A ring of 21 squares around 1/10 of a flux quantum

· · A B C ·
· D E ○ F ·
· G H ○ I J
K L M ○ N O
P Q R S T ·
U · · · · ·

A flux f = 1/10 threads the hole ○, and the lettered unit squares are field-free, with Neumann walls. Bound the lowest eigenvalue λ₁ of the continuum magnetic Laplacian.

Bounds, including those on the difference between two levels, are rounded outwards (lower ones down, upper ones up). Gaps and that difference come from the printed bounds.

For an upper bound, let ψ have constant modulus, and let its phase change only across the strips from the hole to the outside: B, F and S of length 1; DE, GH, IJ and NO of length 2; KLM of length 3. They add like resistors, to Σ1/length = 16/3, so λ₁ ≤ (π/5)²/(21×16/3) ≤ 0.00353.

From below, split ψ into its means on the squares and a remainder, which costs at least π². That gives 1/λ₁ ≤ 1/a + 1/π², where a is the lowest level of the squares' graph Laplacian, with the phase π/5 on RS. Less 0.00177, that matrix has these Gaussian pivots:

square | neighbours | diagonal | pivot
A | B E | 1.99823 | 1.998
B | A C | 1.99823 | 1.498
C | B F | 1.99823 | 1.331
D | E G | 1.99823 | 1.998
E | A D H | 2.99823 | 1.746
F | C I | 1.99823 | 1.211
G | D H L | 2.99823 | 2.350
H | E G M | 2.99823 | 1.695
I | F J N | 2.99823 | 2.157
J | I O | 1.99823 | 1.535
K | L P | 1.99823 | 1.998
L | G K M Q | 3.99823 | 2.890
M | H L R | 2.99823 | 1.792
N | I O T | 2.99823 | 2.391
O | J N | 1.99823 | 0.634
P | K Q U | 2.99823 | 2.381
Q | L P R | 2.99823 | 1.892
R | M Q S | 2.99823 | 1.499
S | R T | 1.99823 | 1.331
T | N S | 1.99823 | 0.270
U | P | 0.99823 | 1.0×10⁻⁵

All 21 are positive, so a > 0.00177 and λ₁ ≥ 0.00176. On Crouzeix–Raviart triangles of diameter h:

h | edges | Liu's bound | linear Ritz | gap/Ritz | time
1 | 142 | 0.00196 | 0.00248 | 21% | 20 ms
1/2 | 536 | 0.00209 | 0.00230 | 9.1% | 40 ms
1/4 | 2080 | 0.002146 | 0.002228 | 3.7% | 80 ms
1/8 | 8192 | 0.002169 | 0.002202 | 1.5% | 0.4 s

Given Liu's bound on a higher level, Lehmann–Goerisch with quartic elements encloses two.

f | graph bound | given | λ₁ | λ₂ | strips' bound
1/12 | 0.00122 | λ₃ ≥ 0.311 | 0.001519 to 0.001520 | 0.1499 to 0.1500 | π²/4032 ≤ 0.00245
1/10 | 0.00176 | λ₃ ≥ 0.312 | 0.002185 to 0.002186 | 0.1478 to 0.1479 | π²/2800 ≤ 0.00353
1/6 | 0.00486 | λ₃ ≥ 0.321 | 0.006024 to 0.006025 | 0.1366 to 0.1367 | π²/1008 ≤ 0.00980
1/4 | 0.0106 | λ₃ ≥ 0.333 | 0.01332 to 0.01333 | 0.1189 to 0.1191 | π²/448 ≤ 0.0221
1/3 | 0.0184 | λ₃ ≥ 0.343 | 0.02294 to 0.02295 | 0.1004 to 0.1005 | π²/252 ≤ 0.0392
5/12 | 0.0267 | λ₃ ≥ 0.35 | 0.03339 to 0.03340 | 0.08402 to 0.08404 | 25π²/4032 ≤ 0.0612
1/2 | 0.0313 | λ₃ ≥ 0.352 | 0.03920 to 0.03921 | 0.07615 to 0.07616 | π²/112 ≤ 0.0882

At f = 1/2 they avoid crossing by 0.0369 to 0.0370, and the lower quartic state has these probabilities, in percent and uncertified:

  ·   · 3.5 1.7 0.5   ·
  · 6.2 5.3   ○ 0.1   ·
  · 7.1 6.7   ○ 0.5 0.7
8.7 7.9 7.2   ○ 1.5 1.2
9.1 8.2 6.8 4.6 2.9   ·
9.6   ·   ·   ·   ·   ·